How low can the lattice energy of rigid-ion KLiF₂ be, over all crystal structures?

Ions are modelled as classical hard spheres with central point charges: K⁺ of radius 1.4 Å, Li⁺ of radius 0.75 Å and F⁻ of radius 1.35 Å. Two ions that don't overlap have the energy Z_i Z_j/r, with r in Å, so the unit is e²/(4πε₀ Å), about 14.4 eV. The radii only define a model, which needn't reproduce a real compound. Bound E₀, the infimum of the Ewald energy per formula unit over all periodic arrangements with the composition KLiF₂, at any density and with any cell.

Bounds are rounded outwards (lower ones down, upper ones up), and the separate crystals' energies up. Gaps come from the printed bounds, as does the final percentage saved, which is rounded up.

Onsager spreads each charge over its ion's surface. By Newton's theorem no pair energy changes, and the total with the self-energies Z²/(2R) is a nonnegative field energy. So E₀ ≥ −(1/1.4 + 1/0.75 + 2/1.35)/2 ≈ −(0.7143 + 1.3333 + 1.4815)/2 ≥ −1.765. Shells of like sign may overlap, since that only lowers their repulsion. So the cations' shells can grow by δ if the anions' shrink by δ. The best δ solves 1/(1.4 + δ)² + 1/(0.75 + δ)² = 2/(1.35 − δ)², and δ = 0.2 gives E₀ ≥ −(1/1.6 + 1/0.95 + 2/1.15)/2 ≈ −(0.625 + 1.0526 + 1.7391)/2 ≥ −1.709.

The contact distances are K–K 2.8, K–Li 2.15, K–F 2.75, Li–Li 1.5, Li–F 2.1, F–F 2.7, and the radius ratios are 1.04 and 0.56. Each structure type (or its antitype) below has its free parameters tuned within a range and is shrunk until ions touch. Only the nearest shells are listed.
type | F around K | F around Li | touching, to 0.5% | volume (Å³) | E, at most
α-NaFeO₂ (c/a = 5.61) | 6 at 2.75, 2 at 3.99 | 6 at 2.10, 6 at 3.84 | K–F, Li–F, F–F | 53.9 | −1.3886
chalcopyrite (c/a = 1.5) | 4 at 2.75, 4 at 3.86 | 4 at 2.15, 4 at 4.23 | K–F | 83.1 | −1.3588
γ-LiFeO₂ (c/a = 1.8) | 4 at 2.75, 2 at 2.81 | 2 at 2.10, 4 at 2.75 | K–F, Li–F | 73.0 | −1.3496
The first is R-3m (hexagonal axes) with a = 3.218 and c/a = 5.61, K at (0, 0, 0), Li at (0, 0, 1/2), F at (0, 0, 0.221). Separate crystals, KF (CsCl type, −0.64097) + LiF (rock salt type, −0.83217), give −1.4731, which is lower.
The α-NaFeO₂ type lies 0.3204 above the better smearing bound. No shells overlap in it, so all of that is field energy.

More generally, replace each pair energy by a smooth h_ij(r) that is no larger beyond contact. If the matrix of Fourier transforms ĥ_ij(k) is positive semidefinite, the sum of h over all pairs and self-pairs is a sum of squares over k, so E₀ ≥ −[h_KK(0) + h_LiLi(0) + 2h_FF(0)]/2. A semidefinite program takes h_ij as a Gaussian-smoothed pair energy plus a polynomial in r² times a Gaussian, and interval arithmetic verifies it. Its dual is the relaxed optimum, a set of neighbour shells (uncertified, and counted only above 0.02 neighbours) that no crystal need have. Gaps are relative to the best lattice energy found.
method | F touching K | F touching Li | h_KK(0), h_LiLi(0), h_FF(0) | lower bound | gap | seconds (per Gaussian width)
ionic radii | – | – | 0.714, 1.333, 0.741 | −1.765 | 20% | –
shifted radii | – | – | 0.625, 1.053, 0.870 | −1.709 | 16% | –
degree 3 | 10.6 | 9.7 | 0.613, 0.911, 0.822 | −1.584 | 7.5% | 0.3
degree 7 | 5.96 | 9.09 | 0.56475, 0.93287, 0.78382 | −1.5327 | 4.0% | 0.5
degree 15 | 5.75 | 8.93 | 0.5612, 0.9347, 0.7804 | −1.5284 | 3.8% | 1.2
degree 23 | 5.75 | 8.93 | 0.5612, 0.9347, 0.7803 | −1.5283 | 3.7% | 2.1
So −1.5283 ≤ E₀ ≤ −1.4731.

nearest shells | relaxed optimum | α-NaFeO₂ type
K around K | 2.55 at 5.36, 12 at 6.42 | 6 at 3.22, 6 at 5.57
Li around K | 6.05 at 3.28, 7.5 at 4.60 | 6 at 3.54, 6 at 4.78
F around K | 5.75 at 2.75, 15.4 at 4.86 | 6 at 2.75, 2 at 3.99
Li around Li | 6.69 at 2.48, 12 at 3.86 | 6 at 3.22, 6 at 5.57
F around Li | 8.93 at 2.10, 24.8 at 4.08 | 6 at 2.10, 6 at 3.84
F around F | 10.7 at 2.97, 9.7 at 4.31 | 3 at 2.70, 6 at 3.22
Without the hard cores between like charges, the gap grows by less than a hundredth of itself.

So forming KLiF₂ from the separate crystals above can save at most 3.8% of their lattice energy.